A band-filling lower bound for the Hubbard model on the plaquette ladder at n = 7/8

Spin-½ electrons move on an infinite one-dimensional lattice with sites A, B, C and D in each cell. Each cell's bonds, with the far end's cell offset in brackets, are of three types:
  α (in plaquettes): A–B, C–D, with t = 1
  β (in plaquettes): A–C, B–D, with t = 1
  γ (between plaquettes): B–A(1), D–C(1), with t = 0.3
Each site has three bonds.

  H = −Σ_bonds t T_ij + Σ_sites U d_i,

with T_ij = Σ_σ (c†_iσ c_jσ + h.c.), n_i = n_i↑ + n_i↓ and d_i = n_i↑ n_i↓. Here U = 8. There are n = 7/8 electrons per site, or 7/2 per cell, and e is the ground-state energy per site. How well does Pauli's principle for the Hubbard operators bound e?

Bounds are rounded outwards (lower ones down, upper ones up). Gaps and percentages come from the printed numbers.

All sites are equivalent, so a ground state averaged over lattice symmetries and spin rotations has ⟨n_iσ⟩ = 7/16. Split c_σ into ξ_σ = c_σ(1 − n_−σ) and η_σ = c_σ n_−σ. Their mean anticommutators are 9/16 and 7/16, with no cross term. On a site Σ_σ η†η = 2d and ξ†η = 0, so for any μ and λ, H − μN is a quadratic form in (ξ, η). Each level ε of the hopping matrix gives it the block [[ε − μ, ε − λ], [ε − λ, ε − μ + 4]]. Since 0 ≤ A†A ≤ {A, A†} for any sum A of these operators, the matching block of occupations lies between 0 and diag(9/16, 7/16). Its least energy f is the sum of the negative eigenvalues of that diagonal matrix times the form's block. They solve E² − τE + D = 0, with τ the product's trace and D its determinant. With both spins,
  e ≥ 0.875μ + 2 avg f(ε),
where avg is the mean over the levels.

At wave number k the levels solve ε⁴ − (4.18 + 1.2 cos k)ε² + 0.1881 + 0.108 cos k + 0.18 cos 2k = 0. Let w sum the products of t over the walks of j steps from A to each site. By j:
    1: 1 on B, C; 0.3 on B(−1). Σw² = 2.09.
    2: 2.09 on A; 2 on D; 0.6 on D(−1); 0.3 on A(−1), A(1). Σw² = 8.9081.
    3: 4.27 on C; 4.18 on B; 1.527 on B(−1); 0.9 on C(−1), C(1); 0.3 on B(1); 0.09 on B(−2). Σw² = 39.755129.
    4: 8.9081 on A; 8.72 on D; 3.708 on D(−1); 2.454 on A(−1), A(1); 1.2 on D(1); 0.36 on D(−2); 0.09 on A(−2), A(2). Σw² ≈ 182.77.
    5: 18.7405 on C; 18.3643 on B; 8.83443 on B(−1); 6.27 on C(−1), C(1); 3.681 on B(1); 1.1862 on B(−2); 0.45 on C(−2), C(2); 0.09 on B(2); 0.027 on B(−3). Σw² ≈ 860.50.
The moment M_j = avg ε^j is (−1)^j w at the start, and M_2j = Σw². So M_2 = 2.09, M_4 = 8.9081, M_6 = 39.755129 and M_8 ≈ 182.77, and odd ones vanish. Numbers marked ≈ are rounded from exact fractions, which the later steps use.

A site's |t| add up to 2.3, so x = ε/2.3 lies in [−1, 1], and any polynomial p(x) ≤ f there gives a bound. It suffices that p ≤ 0, p ≤ τ and p² − τp + D ≥ 0, which exact root isolation confirms. The mean of x^j is M_j/2.3^j, shown rounded where it is long.
  μ = 0.7, λ = −0.5: τ = ε + 1.05, D = 0.39375ε − 0.63, p = −0.586x² + 1.016x − 0.441, and 0.6125 + 2(−0.441 − 0.586 × 209/529) gives e ≥ −0.7326.
  μ = 0.7, λ = −0.5: τ = ε + 1.05, D = 0.39375ε − 0.63, p = 0.096x⁴ + 0.004x³ − 0.674x² + 1.003x − 0.43, and 0.6125 + 2(−0.43 − 0.674 × 209/529 + 0.096 × 0.31833) gives e ≥ −0.7190.
  μ = 0.8, λ = −0.5: τ = ε + 0.95, D = (441/1280)ε − 17703/25600, p = −0.104x⁶ − 0.071x⁵ + 0.237x⁴ + 0.113x³ − 0.686x² + 0.992x − 0.483, and 0.7 + 2(−0.483 − 0.686 × 209/529 + 0.237 × 0.31833 − 0.104 × 0.26855) gives e ≥ −0.7131.
For the last, with each entry rounded from its exact value:
ε | τ | D | roots | f | p
−2.3 | −1.350 | −1.484 | −2.068, 0.718 | −2.068 | −2.070
−1.725 | −0.775 | −1.286 | −1.586, 0.811 | −1.586 | −1.587
−1.15 | −0.200 | −1.088 | −1.148, 0.948 | −1.148 | −1.149
−0.575 | 0.375 | −0.890 | −0.774, 1.149 | −0.774 | −0.775
0 | 0.950 | −0.692 | −0.483, 1.433 | −0.483 | −0.483
0.575 | 1.525 | −0.493 | −0.274, 1.799 | −0.274 | −0.275
1.15 | 2.100 | −0.295 | −0.132, 2.232 | −0.132 | −0.133
1.725 | 2.675 | −0.097 | −0.036, 2.711 | −0.036 | −0.038
2.3 | 3.250 | 0.101 | 0.031, 3.219 | 0 | −0.002

Upper bounds come from trial states. Uncorrelated sites, filled at random so as to minimize just the on-site terms, have energy 0. A Hartree–Fock state in a doubled cell (local spins up to 0.47, a net spin of 0.18 per site, densities that differ by up to 0.25 on equivalent sites) gives e ≤ −0.3793. Matrix-product states of bond dimension 16, 40 and 100 give e ≤ −0.4721, −0.4816 and −0.4835. A gap is the distance from a lower bound to −0.4835, relative to the energy 0.4835 gained over the uncorrelated sites.

Higher degrees use longer walks:
highest degree allowed | μ | λ | lower bound | gap | seconds
2 | 0.7 | −0.5 | −0.7326 | 52% | 0.1
4 | 0.7 | −0.5 | −0.7190 | 49% | 0.1
6 | 0.8 | −0.5 | −0.7131 | 47% | 0.2
8 | 0.76 | −0.46 | −0.7097 | 47% | 0.2
12 | 0.77 | −0.46 | −0.7085 | 47% | 0.3
16 | 0.77 | −0.46 | −0.7080 | 46% | 0.4
24 | 0.77 | −0.46 | −0.7076 | 46% | 1

Bounding the two parts of H separately gives −1.1033 for the free band (at degree 24) and 0 for the on-site term, a gap of 128%. The table's last row closes 64% of that. With λ = μ, so that no multiple of ξ†η = 0 is added to H − μ Σ c†c, degree 24 gives −0.8273 in place of −0.7076.

Anderson's bound instead spreads one cell of H − μN over equivalent terms of an operator h on the sites A0 B0 C0 D0 A1 C1, numbered from 1, and takes its lowest level over all particle numbers. Sites are named by position, so B1 is site B of cell 1. The best weights, at μ = 1.2, round to
  h = −2(T_12 + T_34)/2 − 0.83 T_13 − 1.04 T_24 − 0.13 T_56 − 0.6(T_25 + T_46)/2 + 13.47(d_1 + d_3)/2 + 16.35(d_2 + d_4)/2 + 2.18(d_5 + d_6)/2 − 1.8(n_1 + n_3)/2 − 2.48(n_2 + n_4)/2 − 0.52(n_5 + n_6)/2.
With 0, 1, 2, … electrons the lowest levels are about 0.00, −3.06, −5.32, −5.80, −6.16, −6.273, −6.270, −5.47, −4.49, 0.81, 6.34, 13.88, 22.40. The proved minimum gives e ≥ [−6.2728 + 1.2 × 3.5]/4 = −0.5182. A separate certificate, not shown, has less rounded coefficients, and its own minimum over all particle numbers gives −0.5181.
Below, U varies, and new upper bounds are from mean-field states.
U | separate parts | degree 24 | cluster | upper bound
2 | −1.1033 | −0.9081 | −0.8621 | −0.7530
4 | −1.1033 | −0.8124 | −0.6892 | −0.5329
8 | −1.1033 | −0.7076 | −0.5181 | −0.4835
16 | −1.1033 | −0.6249 | −0.3953 | −0.3173
32 | −1.1033 | −0.5738 | −0.3280 | −0.2851
The cluster beats the degree-24 bound in every row.

Result: −0.5181 ≤ e ≤ −0.4835, a gap of 7.2%. The lower bound comes from the separate certificate for the cluster. The best mean-field energy found, −0.3793, is too high by 0.1042 to 0.1388.